Bosons at fillings 2/3, 2 and 10 of the n = 1 Landau level, with dipolar repulsion

Spinless bosons on the infinite plane are confined to the n = 1 Landau level, with ν particles per flux quantum. Lengths are in magnetic lengths. Parallel dipoles stand side by side in a frozen Gaussian transverse state with oscillator length 0.5. The net contact term is tuned to zero, and the rest falls as 1/r³. The pair potential is v(r) = (4/√π) ∫₀^∞ s² exp(−s²r²) ds/(1 + 0.5s²)^(3/2). The level's form factor is F = 1 − (1/2)x, with x = k². We bound ε, the least interaction energy per particle less the uniform mean field, in this projected model.

Bounds are rounded outwards: lower ones and their terms down, and upper ones (the trial states' energies) up. Gaps and percentages come from the printed numbers.

The guiding centres Rⱼ have a structure factor s = ⟨|Σⱼ exp(ik·Rⱼ)|²⟩/N ≥ 0, averaged over angles and without the mean density's peak. Write x = k² and [f] = ∫s f exp(−x/2) dx. A particle has on average aₘ = 2ν − 2(−1)ᵐ + [Lₘ] ≥ 0 partners of relative angular momentum m, with Laguerre's Lₘ(x). The statistics make aₘ = 0 for odd m. With U = (1 − (1/2)x)² v̂/(4π), ε = ε₀ + [U]/2, where ε₀ = −½∫U exp(−x/2) dx = −0.3013, rounded down. Since s ≥ 0, any W ≤ U has [W] ≤ [U]. A certificate is a W whose moment the constraints bound from below. Interval arithmetic proves each inequality for all x > 0.

ν = 2/3.
W = −0.055L₁ + 0.079L₂ + 0.007L₃ = 0.031 − 0.124x + 0.1x²/2 − 0.007x³/6 ≤ U

x | 0.5 | 1 | 2 | 3 | 4 | 7 | 10 | 15.1
U | 0.2956 | 0.1121 | 0 | 0.0777 | 0.2747 | 1.300 | 2.714 | 5.598
W | −0.0186 | −0.0442 | −0.0263 | 0.0775 | 0.2603 | 1.213 | 2.624 | 5.542

So [W] = 0.254 − 0.062ν + 0.079a₂, and ε ≥ −0.3013 + 0.1063 = −0.1950.

ν = 2.
W = −0.0502L₁ + 0.0636L₂ + 0.0034L₃ = 0.0168 − 0.0872x + 0.0738x²/2 − 0.0034x³/6 ≤ U

x | 0.5 | 1 | 2.6 | 4 | 7 | 10 | 15 | 25.6
U | 0.2956 | 0.1121 | 0.0296 | 0.2747 | 1.300 | 2.714 | 5.537 | 12.48
W | −0.0176 | −0.0341 | 0.0296 | 0.2221 | 1.020 | 2.268 | 5.099 | 12.46

So [W] = 0.2208 − 0.0336ν + 0.0636a₂, and ε ≥ −0.3013 + 0.0768 = −0.2245.

ν = 10.
W = −0.011L₁ + 0.018L₂ − 0.016L₃ + 0.002L₅ = −0.007 + 0.013x − 0.01x²/2 − 0.004x³/6 + 0.01x⁴/24 − 0.002x⁵/120 ≤ U

x | 0.5 | 1 | 2 | 4 | 7 | 10 | 16.7
U | 0.2956 | 0.1121 | 0 | 0.2747 | 1.300 | 2.714 | 6.583
W | −0.0018 | 0.0007 | −0.0002 | 0.0119 | 0.3306 | 1.456 | 6.470

So [W] = 0.086 + 0.014ν + 0.018a₂, and ε ≥ −0.3013 + 0.1130 = −0.1883.

From above, a condensate with one vortex in each cell of area 2π has ε = νΣU(G²) exp(−G²/2), over nonzero reciprocal vectors. The triangular lattice's first shells, of six each, have G² = 4π/√3 times 1, 3 and 4, where U = 1.408, 9.869 and 14.87. The table sums all shells, unrounded, and its rhombic lattice is the best of 93 shapes tried.

State | ν = 2/3 | ν = 2 | ν = 10
triangular vortex lattice | 0.151 | 0.452 | 2.258
square vortex lattice | 0.138 | 0.412 | 2.056
rhombic vortex lattice, diagonals 1 : √27.5 | 0.038 | 0.113 | 0.561

Optimized lower bounds follow, first from the pair constraints up to a given m, and last with one group of them left out.

Constraints | ν = 2/3 | ν = 2 | ν = 10 | Time
s ≥ 0 alone | −0.302 | −0.302 | −0.302 | –
m ≤ 1 | −0.302 | −0.302 | −0.302 | 0.03 s
m ≤ 3 | −0.195 | −0.225 | −0.275 | 0.08 s
m ≤ 5 | −0.195 | −0.216 | −0.185 | 0.06 s
m ≤ 7 | −0.194 | −0.216 | −0.185 | 0.06 s
m ≤ 11 | −0.194 | −0.212 | −0.171 | 0.06 s
m ≤ 15 | −0.194 | −0.211 | −0.170 | 0.09 s
m ≤ 19 | −0.194 | −0.211 | −0.170 | 0.1 s
m ≤ 19 without the statistics' zeros | −0.253 | −0.302 | −0.302 | –
m ≤ 19 without aₘ ≥ 0 | −0.286 | −0.273 | −0.195 | –

With gaps relative to |ε₀|:
At ν = 2/3, −0.194 ≤ ε ≤ 0.038 (77%).
At ν = 2, −0.211 ≤ ε ≤ 0.113 (108%).
At ν = 10, −0.170 ≤ ε ≤ 0.561 (243%).

The first amplitudes at the relaxations' optima are uncertified, and 0 means under 0.0005.

m | 0 | 2 | 4 | 6
pseudopotential Vₘ | 0.269 | 0.181 | 0.0327 | 0.0136
ν = 2/3: aₘ with pair constraints | 0.99 | 0 | 8.06 | 1.64
in the best trial state | 2.16 | 1.35 | 3.74 | 4.71
ν = 2: aₘ with pair constraints | 6.32 | 0 | 15.43 | 12.48
in the best trial state | 6.48 | 4.06 | 11.23 | 14.12
ν = 10: aₘ with pair constraints | 40.10 | 0 | 53.48 | 69.97
in the best trial state | 32.42 | 20.30 | 56.16 | 70.58